Ground-state bootstrap of a Kerr oscillator with one-photon driving

A bosonic mode a has, with no cut-off on the number of quanta,
  H = a†²a² − 0.5(a† + a) − 0.1(a†³a + a†a³).
Bound its lowest eigenvalue E₀ on both sides.

Bounds, including derived ones, are rounded outwards (lower ones down, upper ones up). Widths and growth factors come from the printed numbers, and keep two significant digits.

Means are taken in a ground state, averaged over complex conjugation, so they are real. The equation of motion is
  [a, H] = −0.3a†²a + 2a†a² − 0.1a³ − 0.5
For y(m, n) = ⟨a†ᵐaⁿ⟩, stationarity is the recursion
  −0.1(m − 3n) y(m + 2, n) + 2(m − n) y(m + 1, n + 1) − 0.1(3m − n) y(m, n + 2) + 0.3n(n − 1) y(m + 1, n − 1) + (m − n)(m + n − 1) y(m, n) − 0.3m(m − 1) y(m − 1, n + 1) + 0.5n y(m, n − 1) − 0.5m y(m − 1, n) + 0.1n(n − 2)(n − 1) y(m, n − 2) − 0.1m(m − 2)(m − 1) y(m − 2, n) = 0
Some of its first cases, as ⟨[O, H]⟩ = 0, are
  O = a: −0.1⟨a³⟩ + 1.7⟨a†a²⟩ − 0.5 = 0
  O = a²: −0.2⟨a⁴⟩ + 4⟨a†a³⟩ − 0.6⟨a†²a²⟩ + 2⟨a²⟩ − 0.6⟨a†a⟩ − ⟨a⟩ = 0
  O = a†a²: 0.1⟨a†a⁴⟩ + 1.5⟨a†²a³⟩ + 1.4⟨a†a²⟩ + 0.5⟨a²⟩ − ⟨a†a⟩ = 0
  O = a³: −0.3⟨a⁵⟩ + 6⟨a†a⁴⟩ − 0.9⟨a†²a³⟩ + 6⟨a³⟩ − 1.8⟨a†a²⟩ − 1.5⟨a²⟩ − 0.6⟨a⟩ = 0
No operator lowers the ground energy, so ⟨O†[H, O]⟩ ≥ 0:
  O = a: 0.4⟨a†a³⟩ − 2⟨a†²a²⟩ + 0.5⟨a⟩ ≥ 0
  O = a†: −0.4⟨a†a³⟩ + 2⟨a†²a²⟩ − 0.6⟨a²⟩ + 4⟨a†a⟩ − 0.5⟨a⟩ ≥ 0
  O = a†a: 0.4⟨a†a³⟩ + 0.5⟨a⟩ ≥ 0
  O = a²: 0.8⟨a†²a⁴⟩ − 4⟨a†³a³⟩ + 0.6⟨a†a³⟩ − 2⟨a†²a²⟩ + ⟨a†a²⟩ ≥ 0
  O = a†²: −0.8⟨a†²a⁴⟩ + 4⟨a†³a³⟩ − 4.6⟨a†a³⟩ + 26⟨a†²a²⟩ − ⟨a†a²⟩ − 4.8⟨a²⟩ + 32⟨a†a⟩ − 2⟨a⟩ + 4 ≥ 0

For a short certificate, H equals −0.635 + v†Gv, where the positive pivots of G's Gaussian elimination show that it is a sum of squares:
  v = (a², a†a, a, a†, 1), G = [0.56, −0.1, −0.321, 0, 0.115; −0.1, 0.44, 0.446, −0.125, −0.511; −0.321, 0.446, 0.5447, −0.115, −0.52; 0, −0.125, −0.115, 0.0373, 0.145; 0.115, −0.511, −0.52, 0.145, 0.5977], pivots ≈ 0.56, 0.42, 0.0028, 2.8×10⁻⁴, 0.0020
So E₀ ≥ −0.635.

By themselves, squares O†O with O above degree 2 add nothing, since their leading terms can't cancel. They count in the rows that impose both ⟨O†O⟩ ≥ 0 and ⟨O†[H, O]⟩ ≥ 0. The table has the least and greatest ⟨H⟩ that the constraints allow, for all O up to a degree, from exactly checked semidefinite duals. The width between them is relative to 0.121, the best upper bound's gain over the best coherent state, whose energy is about −0.509.

constraints | free moments | lower | upper | width | seconds
squares only | 8 | −0.630257 | none | — | 0.02
both, degree 2 | 9 | −0.630257 | −0.204 | 3.5 | 0.03
both, degree 3 | 12 | −0.630165928 | −0.6301631 | 2.3×10⁻⁵ | 0.06
both, degree 4 | 15 | −0.630165894 | −0.630165893 | 8.3×10⁻⁹ | 0.1

A trial state with 70 oscillator states gives E₀ ≤ −0.630165893. With constraints left out at degree 3, each bound's distance from the opposite end of the best interval, [−0.630165894, −0.630165893], grows by the factor in brackets:

restriction | lower | upper
O above degree 2 only annihilates | −0.630222 (×1600) | −0.6284 (×630)
O above degree 2 has at most one creation operator | −0.630197 (×890) | −0.6288 (×490)
⟨O†[H, O]⟩ ≥ 0 only to degree 2, stationarity kept | −0.630165939 (×1.3) | −0.6290 (×420)
⟨O†O⟩ only to degree 2 | −0.630243 (×2200) | −0.6274 (×990)

With ⟨H⟩ at most the trial state's energy, the constraints bound other means, beside uncertified values.

mean of | certified at degree 3 | an optimum with squares only
a†a | [0.69721, 0.69722] | 0.70
a†²a² | [0.13312, 0.13313] | 0.13
a† + a | [1.46683, 1.46684] | 1.47
a†² + a² | [0.65508, 0.65509] | 0.65

The best coherent state, rounded to a = 0.7, gives E₀ ≤ −0.507. On the Fock states |0⟩, |1⟩, |2⟩, |3⟩, |4⟩,
  H = [0, −0.5, 0, 0, 0; −0.5, 0, −0.5√2, −0.1√6, 0; 0, −0.5√2, 2, −0.5√3, −0.4√3; 0, −0.1√6, −0.5√3, 6, −1; 0, 0, −0.4√3, −1, 12],
and the vector (0.79, 1, 0.3, 0.08, 0.02) gives E₀ ≤ −0.62951. The ratio ⟨a†²a²⟩/⟨a†a⟩² is in [0.2738, 0.2739], so the number distribution is narrower than Poisson's. The variance of a + a† is in [0.8978, 0.8980], below the vacuum's 1.